Consistent marginals for the spin-½ XXZ branched chain with off-diagonal exchange

Each cell n ∈ ℤ has spins aₙ, bₙ and cₙ of length ½ (ħ = 1), and

H = Σₙ [aˣₙcˣₙ + aʸₙcʸₙ + cˣₙaˣₙ₊₁ + cʸₙaʸₙ₊₁ + 2 (aᶻₙcᶻₙ + cᶻₙaᶻₙ₊₁) − (aˣₙbˣₙ + aʸₙbʸₙ) − 2 aᶻₙbᶻₙ + 0.5 (aᶻₙcˣₙ + aˣₙcᶻₙ + cᶻₙaˣₙ₊₁ + cˣₙaᶻₙ₊₁)].

Bound the ground-state energy per cell, e, by requiring a cluster's density matrix to look translation invariant.

Gaps and percentages come from the printed, rounded numbers, unless stated otherwise.

On the consecutive sites c₁, a₂, b₂, c₂, a₃ (written c₁…a₃), sharing each term equally among its copies gives

K = aˣ₂cˣ₂ + aʸ₂cʸ₂ + (1/2) (cˣ₁aˣ₂ + cʸ₁aʸ₂ + cˣ₂aˣ₃ + cʸ₂aʸ₃ + aᶻ₂cˣ₂ + aˣ₂cᶻ₂) + 2 aᶻ₂cᶻ₂ + cᶻ₁aᶻ₂ + cᶻ₂aᶻ₃ − (aˣ₂bˣ₂ + aʸ₂bʸ₂) − 2 aᶻ₂bᶻ₂ + (1/4) (cᶻ₁aˣ₂ + cˣ₁aᶻ₂ + cᶻ₂aˣ₃ + cˣ₂aᶻ₃),

whose translates add up to H. The lowest of the 32 levels of K is −1.750271. So e ≥ −1.75028 (bounds are verified and rounded outwards). Averaged over translations, the true state has the same reduced density matrix (marginal) on c₁a₂ and c₂a₃, and minimizing ⟨K⟩ under that condition raises the bound to −1.74547. To see what matters, each row below requires one more operator to have the same mean on all its copies in the cluster. Each was picked for its gain and simplicity, from up to 13 tried at that step.

operator | copies' means in the previous optimal density matrix | e ≥ | part of the full gain so far
cˣₙaˣₙ₊₁ + cʸₙaʸₙ₊₁ | −0.138, −0.200 | −1.74605 | 88%
cᶻₙaˣₙ₊₁ | −0.032, −0.047 | −1.74551 | 99%

The multipliers of these conditions add terms that cancel between translates. Rounded, they give the certificate

K′ = aˣ₂cˣ₂ + aʸ₂cʸ₂ + 0.65 (cˣ₁aˣ₂ + cʸ₁aʸ₂) + 0.35 (cˣ₂aˣ₃ + cʸ₂aʸ₃) + 2 aᶻ₂cᶻ₂ + cᶻ₁aᶻ₂ + cᶻ₂aᶻ₃ − (aˣ₂bˣ₂ + aʸ₂bʸ₂) − 2 aᶻ₂bᶻ₂ + 0.5 (aᶻ₂cˣ₂ + aˣ₂cᶻ₂) + 0.25 (cᶻ₁aˣ₂ + cˣ₁aᶻ₂) + 0.25 (cᶻ₂aˣ₃ + cˣ₂aᶻ₃) + 0.05 cᶻ₁aˣ₂ − 0.05 cᶻ₂aˣ₃.

The lowest of the 32 levels of K′ is −1.74559. So e ≥ −1.74559. The last row's −1.74551 uses the multipliers before rounding, and the full −1.74547 uses all the conditions, in separate certificates.

On a₁…c₂, equal shares give −1.7656, and equal marginals on a₁b₁c₁ and a₂b₂c₂ give −1.7207.

operator | copies' means in the previous optimal density matrix | e ≥ | part of the full gain so far | lost if only this row is dropped (from unrounded values)
aᶻₙbᶻₙ | 0.233, 0.196 | −1.7542 | 25% | 53%
bᶻₙcᶻₙ | −0.189, −0.228 | −1.7434 | 49% | 51%
bᶻₙcˣₙ | −0.060, −0.124 | −1.7306 | 78% | 10%
aˣₙbᶻₙ | 0.085, 0.049 | −1.7270 | 86% | 14%
aˣₙbˣₙ + aʸₙbʸₙ | 0.035, 0.017 | −1.7235 | 94% | 10%
aᶻₙcᶻₙ | −0.216, −0.212 | −1.7224 | 96% | 1%
aˣₙcˣₙ + aʸₙcʸₙ | −0.176, −0.164 | −1.7220 | 97% | 0.9%

Rounded, the multipliers of these conditions give

K″ = 0.4 (aˣ₁cˣ₁ + aʸ₁cʸ₁) + 0.6 (aˣ₂cˣ₂ + aʸ₂cʸ₂) + cˣ₁aˣ₂ + cʸ₁aʸ₂ + 0.6 aᶻ₁cᶻ₁ + 1.4 aᶻ₂cᶻ₂ + 2 cᶻ₁aᶻ₂ − 0.1 (aˣ₁bˣ₁ + aʸ₁bʸ₁) − 0.9 (aˣ₂bˣ₂ + aʸ₂bʸ₂) + 0.5 aᶻ₁bᶻ₁ − 2.5 aᶻ₂bᶻ₂ + 0.25 (aᶻ₁cˣ₁ + aˣ₁cᶻ₁) + 0.25 (aᶻ₂cˣ₂ + aˣ₂cᶻ₂) + 0.5 (cᶻ₁aˣ₂ + cˣ₁aᶻ₂) + bᶻ₁cᶻ₁ − bᶻ₂cᶻ₂ + 0.2 bᶻ₁cˣ₁ − 0.2 bᶻ₂cˣ₂ + 0.3 aˣ₁bᶻ₁ − 0.3 aˣ₂bᶻ₂.

The lowest of the 64 levels of K″ is −1.72291. So e ≥ −1.7230. The last row's −1.7220 uses the multipliers before rounding, and the full −1.7207 uses all the conditions, in separate certificates.

Matrix-product states of bond dimension χ give e ≤ −1.7071 (χ = 2), −1.70967 (χ = 4) and −1.70970 (χ = 8 to 32). The best product state found has −1.58294, so the correlation energy is about 0.12676. The table's three lower bounds impose no condition, equal means for the terms of H, and equal marginals. The gap from the third to −1.70970 is given relative to the correlation energy.

best cluster tried of each length | states | no condition | terms of H | marginals | gap | time
c₁…c₂ | 16 | −1.811 | −1.811 | −1.811 | 80% | 0.02 s
c₁…a₃ | 32 | −1.75028 | −1.746 | −1.74547 | 28% | 0.03 s
a₁…c₂ | 64 | −1.7656 | −1.746 | −1.7207 | 8.7% | 0.07 s
c₁…c₃ | 128 | −1.7451 | −1.7174 | −1.71055 | 0.67% | 0.2 s
c₁…a₄ | 256 | −1.740 | −1.7142 | −1.71033 | 0.50% | 1 s

Hence −1.71033 ≤ e ≤ −1.70970. The lower bound comes from the marginals on c₁…a₄, by a separate certificate that is not printed. On c₁…a₄, operators outside H close 86% of the gap left at −1.7142.

uncertified mean (a selection) | optimum on 5 spins | on 8 | trial state
aˣₙcˣₙ + aʸₙcʸₙ | −0.208 | −0.151 | −0.150
cˣₙaˣₙ₊₁ + cʸₙaʸₙ₊₁ | −0.160 | −0.151 | −0.150
aᶻₙcᶻₙ | −0.218 | −0.216 | −0.216
cᶻₙaᶻₙ₊₁ | −0.214 | −0.216 | −0.216
aˣₙbˣₙ + aʸₙbʸₙ | 0.026 | 0.015 | 0.015
aᶻₙbᶻₙ | 0.205 | 0.219 | 0.220
aᶻₙcˣₙ + aˣₙcᶻₙ | −0.073 | −0.090 | −0.091
cᶻₙaˣₙ₊₁ + cˣₙaᶻₙ₊₁ | −0.084 | −0.090 | −0.091

The optimum has entropy 1.00 bits on c₁…a₃ but 1.20 on c₁a₂, a drop that no translation-invariant state can have. On c₁…a₄ the drop is 0.29 bits.

With coefficient g on O = aᶻₙcˣₙ + aˣₙcᶻₙ + cᶻₙaˣₙ₊₁ + cˣₙaᶻₙ₊₁, equal marginals within c₁…a₄ and freshly optimized trial states with χ ≤ 16 give:

g | e ≥ | e ≤ | product state | gap | ⟨O⟩ at the optimum | in the trial state
0.25 | −1.67563 | −1.67466 | −1.52263 | 0.64% | −0.095 | −0.096
0.5 | −1.71033 | −1.70970 | −1.58294 | 0.50% | −0.180 | −0.182
0.75 | −1.76460 | −1.76426 | −1.66726 | 0.35% | −0.251 | −0.252
1 | −1.83484 | −1.83469 | −1.76554 | 0.22% | −0.308 | −0.309
1.5 | −2.011214 | −2.011193 | −1.983602 | 0.076% | −0.391 | −0.391